A particle in a dodecomino with one partition

A B C · ·
D E F G ·
H I J K L

A to L are unit squares. A wall of zero thickness stands between B and C. Bound the lowest eigenvalue λ of the continuum −∇² in the lettered region, with ψ = 0 on its walls. Which shared edges matter most to the lower bound?

Bounds are rounded outwards (lower ones down, upper ones up). Gaps, losses and percentages come from the printed bounds.

Enlarging the region lowers λ, so the enclosing 5×3 box gives λ ≥ π²(1/25 + 1/9) ≥ 1.491. Rounding it into a disc of the same area 12 also lowers it (Faber–Krahn), so λ ≥ 2.4048²π/12 ≥ 1.514. Along a wall-to-wall chord of length ℓ, the kinetic energy is at least π²/ℓ² per unit probability. Summed over the axis-parallel chords through a point, 1/ℓ² is 1/25 + 1/9 = 34/225 in H, I and J; 1/16 + 1/9 = 25/144 in D, E and F; 1/25 + 1/4 = 29/100 in K; 1/16 + 1/4 = 5/16 in G; 1/9 + 1/4 = 13/36 in A and B; 1/25 + 1 = 26/25 in L; and no less in C. So λ ≥ 34π²/225 ≥ 1.491.

The inscribed 4×2 rectangle DEFGHIJK gives λ ≤ 5π²/16 ≤ 3.085. A better trial state mixes the normalized ground states of three rectangles, each extended by zero: u₁ on DEFGHIJK (4×2, level 3.085), u₂ on ABDEHI (2×3, level 3.565) and u₃ on CFJ (1×3, level 10.97). Where they overlap, (∫uᵢuⱼ, ∫∇uᵢ·∇uⱼ) is (0.486, 0.834) for u₁u₂; (0.469, 0.805) for u₁u₃. These are rounded to the safe side, and ψ = 10u₁ + 6u₂ + u₃ has ∫ψ² ≥ 204.7 and ∫|∇ψ|² ≤ 563.99, so λ ≤ 2.756.

Hersch's method gives each shared edge its own number p, and adds p∫ψ² over that edge to the energy on one side and −p∫ψ² on the other, which changes nothing in total. Each square then separates into intervals with these Robin coefficients at their ends (∞ at walls), and λ is at least the lowest square's level. The table gives each interval's two coefficients and its ground state, with rounded constants and coordinates measured within the square, and adds up the exact levels, each rounded down.

square | x ends: ground state | y ends: ground state | level ≥
A | (∞, −0.56): sin(1.10x) | (−0.63, ∞): sin(1.02(1−y)) | 1.209 + 1.031 = 2.240
B | (0.56, ∞): sin(1.86(1−x)) | (−1.38, ∞): sinh(1.11(1−y)) | 3.470 − 1.231 = 2.239
C | (∞, ∞): sin(πx) | (−2.78, ∞): sinh(2.76(1−y)) | 9.869 − 7.605 = 2.264
D | (∞, −0.55): sin(1.11x) | (0.48, 0.63): cos(1.01y − 0.45) | 1.234 + 1.010 = 2.244
E | (0.55, 0.29): cos(0.878x − 0.56) | (0.44, 1.38): cos(1.20y − 0.35) | 0.771 + 1.449 = 2.220
F | (−0.29, 1.1): sin(0.620(1−x) + 0.51) | (0.33, 2.78): sin(1.36(1−y) + 0.45) | 0.384 + 1.838 = 2.222
G | (−1.1, ∞): sinh(0.553(1−x)) | (0.04, ∞): sin(1.60(1−y)) | −0.307 + 2.546 = 2.239
H | (∞, −0.71): sin(0.906x) | (∞, −0.48): sin(1.19y) | 0.821 + 1.407 = 2.228
I | (0.71, 0.13): cos(0.849x − 0.70) | (∞, −0.44): sin(1.23y) | 0.720 + 1.503 = 2.223
J | (−0.13, 0.8): cos(0.678x + 0.19) | (∞, −0.33): sin(1.33y) | 0.459 + 1.761 = 2.220
K | (−0.8, 2.78): sinh(0.384(1−x) + 0.14) | (∞, −0.04): sin(1.54y) | −0.148 + 2.386 = 2.238
L | (−2.78, ∞): sinh(2.76(1−x)) | (∞, ∞): sin(πy) | −7.605 + 9.869 = 2.264

Hence λ ≥ 2.220, set by E and J. Subdividing tightens this. Each row below uses the optimal p on its grid for the lower bound, and Rayleigh–Ritz with piecewise biquadratic functions for the upper one. Graded parts grow as 1:3:5:… from both ends.

parts per side | numbers p | functions | lower | upper | gap/upper | time
1 | 15 | 31 | 2.227 | 2.452 | 9.2% | 8 ms
2 equal | 78 | 157 | 2.273 | 2.417 | 6.0% | 20 ms
4 equal | 348 | 697 | 2.322 | 2.400 | 3.3% | 40 ms
8 equal | 1464 | 2929 | 2.351 | 2.392 | 1.7% | 0.2 s
8 graded | 1464 | 2929 | 2.368 | 2.387 | 0.80% | 0.2 s
16 graded | 6000 | 12001 | 2.3789 | 2.3845 | 0.23% | 0.8 s

The certificate's 2.220 closes 81% of the gap between Faber–Krahn's 1.514 and the upper bound 2.3845.

The undivided squares give 2.227 with optimal p. Here one edge at a time is held at p = 0, a plain Neumann cut, and the others are re-optimized.

edge | size of its best p | λ ≥ | loss
C–F | 2.79 | 1.812 | 0.415
B–E | 1.39 | 1.887 | 0.340
F–G | 1.10 | 2.091 | 0.136
D–E | 0.56 | 2.122 | 0.105
E–I | 0.44 | 2.131 | 0.096
E–F | 0.28 | 2.170 | 0.057
H–I | 0.70 | 2.175 | 0.052
J–K | 0.81 | 2.179 | 0.048
F–J | 0.32 | 2.186 | 0.041
K–L | 2.79 | 2.193 | 0.034
A–D | 0.63 | 2.193 | 0.034
A–B | 0.57 | 2.202 | 0.025
D–H | 0.49 | 2.204 | 0.023
I–J | 0.14 | 2.223 | 0.004

No other edge costs more than the last row.